The order of the 1s 3ℓ levels of charges −1, −1, +3 with masses 3, 1, ∞

Particles 1, 2 and 3 have charges −1, −1, +3 and masses 3, 1, ∞, and move in continuous space. With ħ = 1,
H = p₁²/6 + p₂²/2 − 3/r₁ − 3/r₂ + 1/r₁₂,
where r₁ and r₂ are measured from particle 3.
Without the repulsion, the third S, the second P° and the lowest D levels coincide, in the shell 1s 3ℓ. The mark ° means odd parity. In all these sectors the continuum starts at E∞ = −13.5, the 1s energy of the pair (1, 3). Prove in which order the levels lie, by enclosing their binding energies B = E∞ − E.

Bounds and intervals are rounded outwards (lower ends down, upper ends up). So are the percentages, which come from the printed intervals.

First-order perturbation theory, which proves no order, starts from B = 0.5000 and raises the energies by these amounts:
level | direct repulsion | B
S | 0.3217 | 0.1783
P° | 0.3330 | 0.1670
D | 0.3333 | 0.1667
It suggests the energy order S < P° < D.

A proof needs an upper bound on one level to fall below a lower bound on another. Bazley's projection replaces 1/r₁₂ by the inverse of the matrix of r₁₂ on j hydrogenic states, which by Cauchy–Schwarz lowers every level. It bounds B for each level and for the next one of its sector:
level | j | B ≤ | next level's B ≤ | exponents of r₁, r₂ in its trial function
S | 13 | 0.2487 | 0.1366 | (9, 0.87) (9, 2.8) (10, 10)
P° | 11 | 0.2311 | 0.1292 | (9, 0.87) (9, 2.8) (10, 10)
D | 9 | 0.2239 | 0.1261 | (9, 0.87) (6.9, 6.9)

With ρ the bound on the next level, Temple's inequality E ≥ ⟨H⟩ − σ²/(ρ − ⟨H⟩) turns a function of small variance σ² into a lower bound, and Lehmann's method picks the best one. Rayleigh–Ritz gives the upper bound. The functions are those exponentials times angular factors and polynomials of degree up to Ω in r₁, r₂, r₁₂. Some exponents were tuned beforehand with dozens of terms, which the times leave out. Brackets give the best interval for B so far, Bazley's bound included. A level is refined, up to Ω = 11 or 380 terms, only while its interval overlaps another's, and otherwise keeps its last one.
Ω = 2 (up to 17 terms, 0.09 s): S [0.2046, 0.2487], P° [0.2199, 0.2311], D [0.22211, 0.22256]. Nothing new is decided.
Ω = 3 (up to 43 terms, 0.2 s): S [0.2267, 0.2472], P° [0.2222, 0.2252], D [0.222225, 0.222311]. In energy, this puts S below P° and D.
Ω = 4 (up to 89 terms, 0.5 s): P° [0.22237, 0.22250], D [0.222230, 0.222248]. In energy, this puts P° below D.

So the energies obey S < P° < D. Between neighbours whose order is proved, B falls by 1.8 to 11% from S to P° and 0.054 to 0.13% from P° to D. First order has every proved pair right. Upper bounds on the energies alone would have put, for example, D below P° at Ω = 2.